Three spins coupled to one boson mode

X and Z are Pauli matrices, a string is a product of them, and a annihilates a boson. Enclose the lowest eigenvalue E₀ of
  (a) H = −2X₁ − 2X₂ − 4X₃ + a†a + (a + a†)(Z₁ + 2Z₂ + Z₃)
  (b) H = −X₁ − 4X₂ − X₃ + a†a + (a + a†)(Z₁ + Z₂ + Z₃)
  (c) H = −4X₁ − 2X₂ − X₃ + 2a†a + (a + a†)(2Z₁ + Z₂ + 2Z₃)
  (d) H = −3X₁ − 4X₂ − X₃ + a†a + (a + a†)(Z₁ + Z₂ + Z₃)

Bounds are rounded outwards (lower ones down, upper ones up). Percentages come from the rounded numbers as printed.

(a) A mode of frequency ω that couples to a spin operator Q has ωa†a + (a + a†)Q = ω(a + Q/ω)†(a + Q/ω) − Q²/ω. The first term is nonnegative, and is dropped. Here Q²/ω is
  (Z₁ + 2Z₂ + Z₃)²/1 = 6 + 4Z₁Z₂ + 2Z₁Z₃ + 4Z₂Z₃, for a
so H ≥ −6 + K, with K = −2X₁ − 2X₂ − 4X₃ − 4Z₁Z₂ − 2Z₁Z₃ − 4Z₂Z₃. On any set of mutually anticommuting strings P, Σ⟨P⟩² ≤ 1, because the operator Σ⟨P⟩P has the mean Σ⟨P⟩² and squares to that same number. These inequalities can be added with weights. The weighted sets
  5 × {X₁, Z₁Z₂}
  3 × {X₂, Z₁Z₂}
  4 × {X₃, Z₁Z₃}
  2 × {X₂, Z₂Z₃}
  6 × {X₃, Z₂Z₃}
add up to 5⟨X₁⟩² + 5⟨X₂⟩² + 10⟨X₃⟩² + 8⟨Z₁Z₂⟩² + 4⟨Z₁Z₃⟩² + 8⟨Z₂Z₃⟩² ≤ 20. By Cauchy–Schwarz, with each squared coupling divided by its coefficient in that sum,
  ⟨K⟩² ≤ 20·(4/5 + 4/5 + 16/10 + 16/8 + 4/4 + 16/8) = 164,
so E₀ ≥ −6 − 2√41 ≥ −18.8063.

For an upper bound, give the spins (⟨Z⟩, ⟨X⟩) = (−0.96, 0.28), (−1, 0), (−0.8, 0.6), so that ⟨Q⟩ is −3.76 for a. A coherent state with a = −⟨Q⟩/ω adds −⟨Q⟩²/ω, and ⟨H⟩ = −2·0.28 − 4·0.6 − 14.1376 = −17.0976.

Hence −18.8063 ≤ E₀ ≤ −17.0976, a gap of 10% of the trial energy's depth below the mean over all spin states with no bosons (at 0). Numerically (uncertified) E₀ ≈ −17.3580, so the lower bound has 85% of the slack.

(b) Here Q²/ω is
  (Z₁ + Z₂ + Z₃)²/1 = 3 + 2Z₁Z₂ + 2Z₁Z₃ + 2Z₂Z₃, for a
so H ≥ −3 + K, with K = −X₁ − 4X₂ − X₃ − 2Z₁Z₂ − 2Z₁Z₃ − 2Z₂Z₃. The weighted sets
  2 × {X₂, Z₁Z₂}
  1 × {X₁, Z₁Z₃}
  1 × {X₃, Z₁Z₃}
  2 × {X₂, Z₂Z₃}
add up to ⟨X₁⟩² + 4⟨X₂⟩² + ⟨X₃⟩² + 2⟨Z₁Z₂⟩² + 2⟨Z₁Z₃⟩² + 2⟨Z₂Z₃⟩² ≤ 6. By Cauchy–Schwarz,
  ⟨K⟩² ≤ 6·(1 + 16/4 + 1 + 4/2 + 4/2 + 4/2) = 72,
so E₀ ≥ −3 − 6√2 ≥ −11.4853.

For an upper bound, give the spins (⟨Z⟩, ⟨X⟩) = (0.96, 0.28), (0.8, 0.6), (0.96, 0.28), so that ⟨Q⟩ is 2.72 for a. Then ⟨H⟩ = −0.28 − 4·0.6 − 0.28 − 7.3984 = −10.3584.

Hence −11.4853 ≤ E₀ ≤ −10.3584, a gap of 11% of the trial energy's depth below the mean over all spin states with no bosons (at 0). Numerically E₀ ≈ −10.4502, so the lower bound has 92% of the slack.

(c) Here Q²/ω is
  (2Z₁ + Z₂ + 2Z₃)²/2 = 9/2 + 2Z₁Z₂ + 4Z₁Z₃ + 2Z₂Z₃, for a
so H ≥ −9/2 + K, with K = −4X₁ − 2X₂ − X₃ − 2Z₁Z₂ − 4Z₁Z₃ − 2Z₂Z₃. The weighted sets
  4 × {X₁, Z₁Z₂}
  1 × {X₂, Z₁Z₂}
  7 × {X₁, Z₁Z₃}
  3 × {X₃, Z₁Z₃}
  5 × {X₂, Z₂Z₃}
add up to 11⟨X₁⟩² + 6⟨X₂⟩² + 3⟨X₃⟩² + 5⟨Z₁Z₂⟩² + 10⟨Z₁Z₃⟩² + 5⟨Z₂Z₃⟩² ≤ 20. By Cauchy–Schwarz,
  ⟨K⟩² ≤ 20·(16/11 + 4/6 + 1/3 + 4/5 + 16/10 + 4/5) = 1244/11,
so E₀ ≥ −15.1345.

For an upper bound, give the spins (⟨Z⟩, ⟨X⟩) = (0.96, 0.28), (0.96, 0.28), (1, 0), so that ⟨Q⟩ is 4.88 for a. Then ⟨H⟩ = −4·0.28 − 2·0.28 − 0.5·23.8144 = −13.5872.

Hence −15.1345 ≤ E₀ ≤ −13.5872, a gap of 11% of the trial energy's depth below the mean over all spin states with no bosons (at 0). Numerically E₀ ≈ −13.7791, so the lower bound has 88% of the slack.

(d) Here Q²/ω is
  (Z₁ + Z₂ + Z₃)²/1 = 3 + 2Z₁Z₂ + 2Z₁Z₃ + 2Z₂Z₃, for a
so H ≥ −3 + K, with K = −3X₁ − 4X₂ − X₃ − 2Z₁Z₂ − 2Z₁Z₃ − 2Z₂Z₃. The weighted sets
  4 × {X₁, Z₁Z₂}
  4 × {X₂, Z₁Z₂}
  5 × {X₁, Z₁Z₃}
  3 × {X₃, Z₁Z₃}
  8 × {X₂, Z₂Z₃}
add up to 9⟨X₁⟩² + 12⟨X₂⟩² + 3⟨X₃⟩² + 8⟨Z₁Z₂⟩² + 8⟨Z₁Z₃⟩² + 8⟨Z₂Z₃⟩² ≤ 24. By Cauchy–Schwarz,
  ⟨K⟩² ≤ 24·(9/9 + 16/12 + 1/3 + 4/8 + 4/8 + 4/8) = 100,
so E₀ ≥ −13.

For an upper bound, give the spins (⟨Z⟩, ⟨X⟩) = (−0.8, 0.6), (−0.8, 0.6), (−0.96, 0.28), so that ⟨Q⟩ is −2.56 for a. Then ⟨H⟩ = −3·0.6 − 4·0.6 − 0.28 − 6.5536 = −11.0336.

Hence −13 ≤ E₀ ≤ −11.0336, a gap of 18% of the trial energy's depth below the mean over all spin states with no bosons (at 0). Numerically E₀ ≈ −11.1541, so the lower bound has 94% of the slack.